Squares of spin sums for a Heisenberg magnet on a trigonal bipyramid

Site i has spin sᵢ and spin vector Sᵢ (ħ = 1). Enclose the lowest eigenvalue E₀ of
  (a) H = S₁·S₂ + 2S₁·S₃ + 2S₁·S₄ + 2S₁·S₅ + 2S₂·S₃ + 2S₂·S₄ + 2S₂·S₅ + 2S₃·S₄ + S₃·S₅, with all spins 5/2
  (b) H = 2S₁·S₂ + 2S₁·S₃ + 3S₁·S₄ + 3S₁·S₅ + 2S₂·S₃ + 3S₂·S₄ + 3S₂·S₅ + 3S₃·S₄ + 3S₃·S₅, with all spins 5/2
  (c) H = S₁·S₂ + S₁·S₃ + S₁·S₄ + S₁·S₅ + S₂·S₃ + S₂·S₄ + S₂·S₅ + S₃·S₄ + S₃·S₅, with all spins 5/2

Bounds are rounded outwards (lower ones down, upper ones up). Percentages come from the rounded numbers as printed, and those for product states are rounded up.

(a) Each Sᵢ² is a number, so any diagonal may be added to the matrix of couplings. The diagonal (4, 4, 2, 3, 7/2) makes it positive semidefinite:
  2H + 4S₁² + 4S₂² + 2S₃² + 3S₄² + (7/2)S₅² = (1/3)(2S₁ + 2S₂ + 2S₃ + 3S₄)² + (1/6)(2S₁ + 2S₂ + 2S₃ + 3S₅)² + (1/2)(2S₁ − S₂ + S₅)² + (3/2)(S₂ + S₅)².
So E₀ ≥ −[4·(35/4) + 4·(35/4) + 2·(35/4) + 3·(35/4) + (7/2)·(35/4)]/2 = −1155/16 = −72.1875. Not every square can vanish:
  (2S₁ + 2S₂ + 2S₃ + 3S₄)² ≥ 27/4. With A = S₁ + S₂ + S₃ and B = S₄ it equals 6(A + B)² − 2A² + 3B², which is least when A + B, A and B have the spins 1, 7/2 and 5/2.
  (2S₁ + 2S₂ + 2S₃ + 3S₅)² ≥ 27/4. With A = S₁ + S₂ + S₃ and B = S₅ it equals 6(A + B)² − 2A² + 3B², which is least when the spins are 1, 7/2 and 5/2.
This adds [(1/3)·(27/4) + (1/6)·(27/4)]/2, and E₀ ≥ −141/2 = −70.5.

For an upper bound, take coherent spins in a plane, with sites 1 to 5 at 0°, 0°, 210°, 150°, 180°. Each bond gives its coupling times sᵢsⱼ times a cosine. Leaving out any zeros, ⟨H⟩ = 25/4 + (25/2)·(−√3/2) + (25/2)·(−√3/2) + (25/2)·(−1) + (25/2)·(−√3/2) + (25/2)·(−√3/2) + (25/2)·(−1) + (25/2)·(1/2) + (25/4)·(√3/2) = −25/2 − 175√3/8 ≤ −50.3886. For classical vectors of lengths sᵢ the same identity gives H ≥ −825/16, so no product state is more than 2.4% deeper.

To do better, take the state with
  S₁ + S₂ (spin 5) and S₃ + S₄ + S₅ (spin 15/2) coupled to spin 5/2 up, with scalar product −85/2 and ⟨S₁ᶻ⟩ = ⟨S₂ᶻ⟩ = −25/14, ⟨S₃ᶻ⟩ = ⟨S₄ᶻ⟩ = ⟨S₅ᶻ⟩ = 85/42
In a group of sites at its largest spin p, Sᵢ acts as sᵢ/p times the group's spin, and an inner bond gives sᵢsⱼ. The moments follow from a rule: if spins p and q are coupled to total spin S with Sᶻ = S, the first has the mean z component [S(S+1) + p(p+1) − q(q+1)]/(2S + 2). This gives ⟨H⟩ = 25/4 + 2·(−85/12) + 2·(−85/12) + 2·(−85/12) + 2·(−85/12) + 2·(−85/12) + 2·(−85/12) + 2·(25/4) + 25/4 = −60.

Hence −70.5 ≤ E₀ ≤ −60, a gap of 18% of the trial energy's depth below the spectrum's mean (at 0). Numerically (uncertified) E₀ ≈ −61.8301, so the lower bound has 83% of the slack.

(b) The diagonal (2, 2, 2, 9, 9) makes the couplings positive semidefinite:
  2H + 2S₁² + 2S₂² + 2S₃² + 9S₄² + 9S₅² = (S₁ + S₂ + S₃ + 3S₄)² + (S₁ + S₂ + S₃ + 3S₅)².
So E₀ ≥ −[2·(35/4) + 2·(35/4) + 2·(35/4) + 9·(35/4) + 9·(35/4)]/2 = −105. Also
  (S₁ + S₂ + S₃ + 3S₄)² ≥ 15. With A = S₁ + S₂ + S₃ and B = S₄ it equals 3(A + B)² − 2A² + 6B², which is least when the spins are 4, 13/2 and 5/2.
  (S₁ + S₂ + S₃ + 3S₅)² ≥ 15. With A = S₁ + S₂ + S₃ and B = S₅ it equals 3(A + B)² − 2A² + 6B², which is least when the spins are 4, 13/2 and 5/2.
This adds [15 + 15]/2, and E₀ ≥ −90.

For an upper bound, take coherent spins in a plane, with sites 1 to 5 at 0°, 0°, 0°, 180°, 180°. Then ⟨H⟩ = 25/2 + 25/2 + (75/4)·(−1) + (75/4)·(−1) + 25/2 + (75/4)·(−1) + (75/4)·(−1) + (75/4)·(−1) + (75/4)·(−1) = −75. For classical vectors the same identity gives H ≥ −75, so this is a classical ground state.

To do better, take the state with
  S₄ + S₅ (spin 5) and S₁ + S₂ + S₃ (spin 15/2) coupled to spin 5/2 up, with scalar product −85/2 and ⟨S₁ᶻ⟩ = ⟨S₂ᶻ⟩ = ⟨S₃ᶻ⟩ = 85/42, ⟨S₄ᶻ⟩ = ⟨S₅ᶻ⟩ = −25/14
This gives ⟨H⟩ = 2·(25/4) + 2·(25/4) + 3·(−85/12) + 3·(−85/12) + 2·(25/4) + 3·(−85/12) + 3·(−85/12) + 3·(−85/12) + 3·(−85/12) = −90. The bounds meet, so E₀ = −90.

(c) The diagonal (1, 1, 1, 2, 2) makes the couplings positive semidefinite:
  2H + S₁² + S₂² + S₃² + 2S₄² + 2S₅² = (1/2)(S₁ + S₂ + S₃ + 2S₄)² + (1/2)(S₁ + S₂ + S₃ + 2S₅)².
So E₀ ≥ −[35/4 + 35/4 + 35/4 + 2·(35/4) + 2·(35/4)]/2 = −245/8 = −30.625. Also
  (S₁ + S₂ + S₃ + 2S₄)² ≥ 19/4. With A = S₁ + S₂ + S₃ and B = S₄ it equals 2(A + B)² − A² + 2B², which is least when the spins are 2, 9/2 and 5/2.
  (S₁ + S₂ + S₃ + 2S₅)² ≥ 19/4. With A = S₁ + S₂ + S₃ and B = S₅ it equals 2(A + B)² − A² + 2B², which is least when the spins are 2, 9/2 and 5/2.
This adds [(1/2)·(19/4) + (1/2)·(19/4)]/2, and E₀ ≥ −113/4 = −28.25.

For an upper bound, take coherent spins in a plane, with sites 1 to 5 at 0°, 300°, 240°, 120°, 120°. Then ⟨H⟩ = (25/4)·(1/2) + (25/4)·(−1/2) + (25/4)·(−1/2) + (25/4)·(−1/2) + (25/4)·(1/2) + (25/4)·(−1) + (25/4)·(−1) + (25/4)·(−1/2) + (25/4)·(−1/2) = −175/8 = −21.875. For classical vectors the same identity gives H ≥ −175/8, so this is a classical ground state.

To do better, take the state with
  S₄ + S₅ (spin 5) and S₃ coupled to spin 5/2 up, with scalar product −15 and ⟨S₃ᶻ⟩ = −25/14, ⟨S₄ᶻ⟩ = ⟨S₅ᶻ⟩ = 15/7
  the singlet S₁·S₂ = −35/4
A bond between separate factors of the state gives ⟨Sᵢᶻ⟩⟨Sⱼᶻ⟩. This gives ⟨H⟩ = −35/4 − 15/2 − 15/2 = −95/4 = −23.75.

Hence −28.25 ≤ E₀ ≤ −23.75, a gap of 19% of the trial energy's depth below the spectrum's mean (at 0). Numerically E₀ ≈ −27.7500, so the upper bound has 89% of the slack.